Temple's inequality for a linear rotor in an axial field

(a) A linear rotor has H = L² + V with V = 16 cos²θ + cos⁴θ, in units of its rotational constant. E₀ is its lowest energy with L_z = 1. Enclose E₀ from the mean and variance of H in simple states, with a proved bound on the next level.
(b) As in (a), with V = 16 cos²θ + 6 cos⁴θ.

Bounds are rounded outwards (lower ones down, upper ones up), and energy variances are rounded up. Gaps and percentages come from the rounded numbers as printed.

(a) Writing ψ = f(θ) sin θ e^(iϕ) turns H into −∇² + V on f, where ∇²f = f″ + 3f′ cot θ, with weight sin³θ, and V gains the constant 2. With c = cos θ ∈ [−1, 1] and the constant 2 included, V = c⁴ + 16c² + 2.

Let E₁ be the next level in this sector. Without V, level n is n(n + 3). Since
  V − 2 = c⁴ + 16c² ≥ 0
min–max gives E₁ ≥ 4 + 2 = 6.

If E₁ ≥ ρ, then (H − E₀)(H − ρ) ≥ 0, so a state of mean energy η < ρ and variance σ² gives Temple's bounds η − σ²/(ρ − η) ≤ E₀ ≤ η. Take ρ = 6.

For f = 1 − 5c²/6, (H − 4)f = −5c⁶/6 − 37c⁴/3 + 28c²/3 − 1/3. Averaging over the normalized measure, ⟨cⁿ⁺²⟩/⟨cⁿ⟩ = (n + 1)/(n + 5) and odd moments vanish, so ⟨c²⟩ = 1/5, ⟨c⁴⟩ = 3/35, ⟨c⁶⟩ = 1/21, ⟨c⁸⟩ = 1/33, ⟨c¹⁰⟩ = 3/143 and ⟨c¹²⟩ = 1/65. Then
  ‖f‖² = ⟨25c⁴/36 − 5c²/3 + 1⟩ = 5/84 − 1/3 + 1 = 61/84
  (f, (H − 4)f) = ⟨25c⁸/36 + 85c⁶/9 − 181c⁴/9 + 173c²/18 − 1/3⟩ = 25/1188 + 85/189 − 181/105 + 173/90 − 1/3 = 133/396
  ‖(H − 4)f‖² = ⟨25c¹²/36 + 185c¹⁰/9 + 1229c⁸/9 − 689c⁶/3 + 286c⁴/3 − 56c²/9 + 1/9⟩ = 5/468 + 185/429 + 1229/297 − 689/63 + 286/35 − 56/45 + 1/9 = 28339/41580
so η = 4 + (133/396)/(61/84) = 8983/2013 and σ² = (28339/41580)/(61/84) − (931/2013)² < 0.725. Thus E₀ ≥ 8983/2013 − 0.725/(6 − 8983/2013) > 3.990.

So 3.990 ≤ E₀ ≤ 4.463, a gap of 11% of the height above the bottom of the well. Numerically (uncertified) E₀ ≈ 4.4340. On the same scale the lower bound misses it by 10%, and the upper by 0.65%. With the numerical E₁ ≈ 12.09 for ρ, this state would give about 4.3674 (uncertified).

(b) With c = cos θ ∈ [−1, 1] and the constant 2 included, V = 6c⁴ + 16c² + 2.

Without V, level n is n(n + 3). Since
  V − 2 = 6c⁴ + 16c² ≥ 0
min–max gives E₁ ≥ 4 + 2 = 6.

Take ρ = 6.

For f = 1 − c², (H − 5)f = −6c⁶ − 10c⁴ + 9c² − 1. Averaging over the normalized measure, ⟨cⁿ⁺²⟩/⟨cⁿ⟩ = (n + 1)/(n + 5) and odd moments vanish, so ⟨c²⟩ = 1/5, ⟨c⁴⟩ = 3/35, ⟨c⁶⟩ = 1/21, ⟨c⁸⟩ = 1/33, ⟨c¹⁰⟩ = 3/143 and ⟨c¹²⟩ = 1/65. Then
  ‖f‖² = ⟨c⁴ − 2c² + 1⟩ = 3/35 − 2/5 + 1 = 24/35
  (f, (H − 5)f) = ⟨6c⁸ + 4c⁶ − 19c⁴ + 10c² − 1⟩ = 2/11 + 4/21 − 57/35 + 2 − 1 = −296/1155
  ‖(H − 5)f‖² = ⟨36c¹² + 120c¹⁰ − 8c⁸ − 168c⁶ + 101c⁴ − 18c² + 1⟩ = 36/65 + 360/143 − 8/33 − 8 + 303/35 − 18/5 + 1 = 13304/15015
so η = 5 + (−296/1155)/(24/35) = 458/99 and σ² = (13304/15015)/(24/35) − (37/99)² < 1.16. Thus E₀ ≥ 458/99 − 1.16/(6 − 458/99) > 3.781.

So 3.781 ≤ E₀ ≤ 4.627, a gap of 18% of the height above the bottom of the well. Numerically (uncertified) E₀ ≈ 4.5948. On the same scale the lower bound misses it by 18%, and the upper by 0.70%. With the numerical E₁ ≈ 12.77 for ρ, this state would give about 4.4838 (uncertified).